Weighted clusters for the spin-1/2 Heisenberg model in a field on the honeycomb lattice with third-neighbour bonds, J = (1, 0.8), h = 4

Spins 1/2 sit on the infinite honeycomb lattice with third-neighbour bonds. Its 2D cell has two sites (A1, A2), and A2(−1,0) is A2 shifted by (−1,0) cells. Each cell's six bonds form two symmetry classes:
class 1, J₁ = 1: A1–A2, A1–A2(−1,0), A1–A2(0,−1) (first neighbours, making a connected net)
class 2, J₂ = 0.8: A1–A2(1,−1), A1–A2(−1,1), A1–A2(−1,−1) (third neighbours, making separate nets)
H = Σ J Sᵢ·Sⱼ − h Σ Sᶻᵢ counts each bond once, with h = 4 and ħ = 1. Bound the ground-state energy per site, e.

Bounds are rounded outwards (lower ones down, upper ones up), and a tiny safety margin can shift even round values. Unless stated otherwise, gaps and percentages come from the printed numbers.

Let c₁, c₂ be the means of ⟨S·S⟩ over each class and m that of ⟨Sᶻ⟩ over the sites. Then e = 1.5 c₁ + 1.2 c₂ − 4m. Let each bond take the field (20/27)|J| from each end. One bond splits by its total Sᶻ, with levels −0.75, 0.25, −53/108, 107/108 in class 1; −0.6, 0.2, −53/135, 107/135 in class 2. Term by term, e ≥ −(3/2) × 0.75 − (3/2) × 0.6 = −2.0250.

Any state bounds e from above. These repeat a unit along the given cell vectors, perhaps with commuting or disjoint gates on top, so that interval arithmetic can evaluate them on the infinite lattice.
optimized unit | repeated by | e ≤
two unentangled spins | (1,0) (0,1) | −1.4157
two spins with 6 commuting gates exp(−iθSᶻSᶻ), one a bond, in local axes | (1,0) (0,1) | −1.4409
one 16-site cluster | (3,−2) (1,2) | −1.4363
one 16-site cluster joined by three 4-site and two 2-site gates | (3,−2) (1,2) | −1.4435

For Anderson's cluster bound, spread one cell's total couplings, 3 for c₁, 2.4 for c₂ and −8 for m, over the matching terms in a cluster, to make an operator W. Averaged over its symmetry copies, ⟨W⟩ = 2e in the ground state, so e ≥ λ/2 for its lowest eigenvalue λ. The weights can be tuned, and other terms added with weights that cancel over equivalent places, since neither changes that average. These are six of 49 clusters tried with tuned weights, each the best trade-off of bound and simplicity in its size range, except V, picked as a weaker contrast:
I, A1 with four of its six neighbours: A1, A2(−1,0), A2(0,−1), A2(1,−1), A2(−1,1)
II, A1 with its six neighbours: A1, A2, A2(−1,0), A2(0,−1), A2(1,−1), A2(−1,1), A2(−1,−1)
III, A1 with its six neighbours and two further sites: A1, A2, A2(−1,−1), A2(−1,0), A2(0,−1), A1(−1,0), A1(0,−1), A2(1,−1), A2(−1,1)
IV, a class-1 bond with its ten neighbours: A1, A2, A1(1,1), A2(−1,−1), A1(1,0), A1(0,1), A2(−1,0), A2(0,−1), A1(1,−1), A1(−1,1), A2(1,−1), A2(−1,1)
V, a class-2 hexagon with six of its 24 neighbours: A1, A2(1,−1), A1(2,0), A2(1,1), A1(0,2), A2(−1,1), A2, A1(1,0), A1(0,1), A2(1,0), A2(0,1), A1(1,1)
VI, a class-1 bond with eight of its ten neighbours and four further sites: A1, A2, A1(1,0), A1(0,1), A2(−1,0), A2(0,−1), A1(1,−1), A1(−1,1), A2(1,−1), A2(−1,1), A1(−1,0), A1(0,−1), A2(1,0), A2(0,1)

The table has certified lower bounds on e, with the number of free weights in brackets. The gap is from a row's best bound to the best trial state's energy, relative to that energy's magnitude, 1.4435.
cluster | sites | bonds by class | equal weights | tuned weights | added pair terms | added three-site terms | gap | seconds
I | 5 | 2+2 | −2.2177 | −1.6051 (2) | −1.6051 (4) | none free | 11% | 0.3
II | 7 | 3+3 | −2.3319 | −1.5274 (2) | −1.5272 (4) | −1.5271 (5) | 5.8% | 0.6
III | 9 | 7+5 | −1.7953 | −1.5079 (10) | −1.4970 (38) | −1.4965 (143) | 3.7% | 3
IV | 12 | 11+8 | −1.6720 | −1.4916 (8) | −1.4852 (36) | −1.4837 (172) | 2.8% | 33
V | 12 | 12+9 | −1.5180 | −1.5021 (3) | −1.4953 (9) | −1.4949 (26) | 3.6% | 3
VI | 14 | 15+10 | −1.6027 | −1.4861 (9) | −1.4786 (47) | not run | 2.4% | 24
On VI, tuned weights close 73% of the gap from −1.6027 and added pair terms 4.7%.

Number the sites of IV from 1 to 12. Each row's terms share its weight evenly.
for | terms | equal weight | mean in a ground state of that W | tuned weight
c₁ | 1–2 | 3/11 | −0.274 | 1
c₁ | 1–7, 1–8, 2–5, 2–6 | 12/11 | −0.273 | 1.43
c₁ | 5–11, 6–12, 7–10, 8–9 | 12/11 | 0.052 | 0.37
c₁ | 9–11, 10–12 | 6/11 | 0.050 | 0.2
c₂ | 1–4, 2–3 | 0.6 | −0.133 | 0.61
c₂ | 1–11, 1–12, 2–9, 2–10 | 1.2 | −0.285 | 1.59
c₂ | 5–8, 6–7 | 0.6 | 0.054 | 0.2
m | 1, 2 | −4/3 | −0.048 | −4.55
m | 3, 4 | −4/3 | 0.481 | −0.34
m | 5, 6, 7, 8 | −8/3 | 0.394 | −1.49
m | 9, 10, 11, 12 | −8/3 | 0.389 | −1.62
Equal weights let m be −0.048 on site 1 but 0.481 on the equivalent site 3. Tuning gives these two terms the weights −2.3 and −0.17, and both means become 0.333 in a mixture of the tuned W's lowest states. For total Sᶻ = 2, 3, 4, 5, 6, W's lowest levels are −2.9224, −2.9773, −2.9832, −2.9068, −2.6500, and no other sector goes below the least of them. With these rounded weights, interval Cholesky factorization proves W ≥ −2.9832, so e ≥ −1.4916.

That optimum still tells apart operators that the lattice makes equivalent. Added terms equalize the sets (a) and (b) in turn, each the best of up to four tried, using five of the 28 further free weights.
set | added terms | mean just before its turn | weight
(a) | SˣSˣ + SʸSʸ on 1–5, 1–6, 2–7, 2–8 | 0.140 | −0.47
(a) | SˣSˣ + SʸSʸ on 1–9, 1–10, 2–11, 2–12 | 0.140 | −0.69
(a) | SˣSˣ + SʸSʸ on 3–5, 3–6, 4–7, 4–8 | 0.154 | 0.37
(a) | SˣSˣ + SʸSʸ on 5–6, 7–8 | 0.147 | 0.26
(a) | SˣSˣ + SʸSʸ on 5–9, 6–10, 7–12, 8–11 | 0.155 | 0.53
(b) | Sᶻ₁Sᶻ₃, Sᶻ₂Sᶻ₄ | 0.104 | 0.41
(b) | Sᶻ₆Sᶻ₉, Sᶻ₇Sᶻ₁₁, Sᶻ₅Sᶻ₁₀, Sᶻ₈Sᶻ₁₂ | 0.093 | −0.41
The eleven earlier weights are now 0.9, 1.76, 0.2, 0.14, 0.73, 1.61, 0.06, −5.3, −0.47, −0.9, −1.33. With this rounding, W ≥ −2.9728, so e ≥ −1.4864, a gain of 0.0052. With unrounded weights, the two steps bring 78% and 22% of the gain. The table's −1.4852 comes from a separate certificate, with all 36 free weights tuned to seven decimals.

The best lower bound is the table's entry for VI with added pair terms, whose certificate isn't printed. So −1.4786 ≤ e ≤ −1.4435, which is 0.0278 to 0.0629 below the unentangled state's −1.4157. Diagonalizing 16 sites with periods (3,−2) (1,2) gives an uncertified −1.4715.
uncertified mean | optimum of cluster VI | best trial state | difference × coefficient in e
c₁ | −0.0597 | −0.0378 | 0.0329
c₂ | −0.0667 | −0.0251 | 0.0499
m | 0.3272 | 0.3392 | −0.0480
The last column adds up to 0.0348, which differs from cluster VI's gap of 0.0351 owing to rounding.

Retuning cluster IV, without added terms, at other values of h gives these bounds, beside its uncertified means:
h | e ≥ | c₁ | c₂ | m
1 | −0.9301 | −0.33 | −0.31 | 0.07
2 | −1.0333 | −0.28 | −0.27 | 0.15
3 | −1.2184 | −0.19 | −0.19 | 0.24
5 | −1.8584 | 0.08 | 0.08 | 0.42
6 | −2.3251 | 0.25 | 0.25 | 0.50
8 | −3.3251 | 0.25 | 0.25 | 0.50
Used as a trial state at another h, the original ground state has energy e + (−m)(h − 4), which can't be below that row's bound. Since e ≤ −1.4435, h = 5 gives m ≤ (−1.8584 + 1.4435)/(−1) ≤ 0.415 and h = 3 gives m ≥ (−1.2184 + 1.4435)/1 ≥ 0.225.